Four charged spinless bosons on a sphere around a monopole

Four charged spinless bosons move on a continuous sphere of radius R = 3 bohr, pierced evenly by three flux quanta (all Landau levels, no Zeeman term). In units of R and ħ²/mR², and with kinetic momenta π, H = Σ½πᵢ² + ΣV over six pairs, with V = 3/r along the chord r. E is the lowest level with L = 6.

Bounds are rounded outwards (lower ones down, upper ones up). Gaps come from the printed numbers.

Shells l = 3/2, 5/2, 7/2, 9/2, … have energies 0.75, 3.25, 6.75, 11.25, … This symmetry first occurs in the configuration (3/2)⁴, and has 1, 1, 3, 2, 3, 6, 2, … multiplets at kinetic energies 3, 5.5, 8, 9, 10.5, 11.5, 13, … So r ≤ 2 gives E ≥ 3 + 6 × 1.5 = 12.

In Legendre polynomials 1/r = ΣPₖ and r = 4/3 − (4/5)P₁ − (4/21)P₂ − (4/45)P₃ − … By exchange symmetry and angular momentum J, that state and the first of some other symmetries have these numbers of pairs.
pair | J | ⟨1/r⟩ = ⟨P₀⟩ + ⟨P₁⟩ + … | ⟨r⟩ | L = 6 | L = 4 | L = 3 | L = 2
(3/2)², symmetric | 1 | 1 − 11/25 + 1/25 + 3/175 = 108/175 | 176/105 | 0 | 11/5 | 3 | 18/5
(3/2)², symmetric | 3 | 1 + 9/25 + 1/25 + 1/1225 = 1716/1225 | 2288/2205 | 6 | 19/5 | 3 | 12/5
For L = 6, first order is 3 + 3 × (8.4049), so E ≤ 28.215. Bazley's V ≥ Π(ΠV⁻¹Π)⁻¹Π, with Π projecting on this configuration, puts 1/⟨r⟩ for ⟨1/r⟩, giving 3 + 3 × (5.7823) ≈ 20.347, but the untouched levels start at 5.5, so only that much is proved.

Projecting V + c on all products under a kinetic cut leaves the others above cut − 6c. For example 1/(V + 2.1) ≈ 0.221 − 0.0816P₁ − 0.0389P₂ − 0.0224P₃ − … Against Rayleigh–Ritz there, relative to the Coulomb shift 17.2:
cut | multiplets | c | lower | upper | gap | time
8 | 2 | 0 | 8.000 | 22.898 | 87% | 6 ms
10.5 | 7 | 0 | 10.500 | 21.325 | 63% | 20 ms
13.5 | 18 | 0 | 13.500 | 20.791 | 42% | 40 ms
16.5 | 42 | 0 | 16.500 | 20.424 | 23% | 60 ms
21 | 88 | 0.1 | 20.032 | 20.309 | 1.6% | 0.13 s
26.5 | 197 | 1 | 20.076 | 20.266 | 1.1% | 0.35 s
33 | 416 | 2.1 | 20.105 | 20.245 | 0.81% | 2.1 s
At the last cut c = 0 would give 20.086. Altogether 20.105 ≤ E ≤ 20.245. In the trial state's main configurations, the projected (and trial) state has weight 0.458 (0.450) in (3/2)³(5/2), 0.319 (0.292) in (3/2)⁴, 0.096 (0.102) in (3/2)²(5/2)², 0.066 (0.074) in (3/2)³(7/2) and 0.024 (0.029) in (3/2)²(5/2)(7/2), and its pairs average P₁ ≈ −0.083 (−0.091), P₂ ≈ −0.085 (−0.090) and P₃ ≈ −0.019 (−0.024).

The same method encloses those other symmetries' lowest levels.
symmetry | first in | first order | lowest level | against E
L = 4 | (3/2)⁴ | 3 + 3 × (1.3577 + 5.3231) ≈ 23.042 | [18.48, 18.65] | 1.455 to 1.765 below
L = 3 | (3/2)⁴ | 3 + 3 × (1.8514 + 4.2024) ≈ 21.161 | [17.50, 17.63] | 2.475 to 2.745 below
L = 2 | (3/2)⁴ | 3 + 3 × (2.2217 + 3.3620) ≈ 19.751 | [17.41, 17.60] | 2.505 to 2.835 below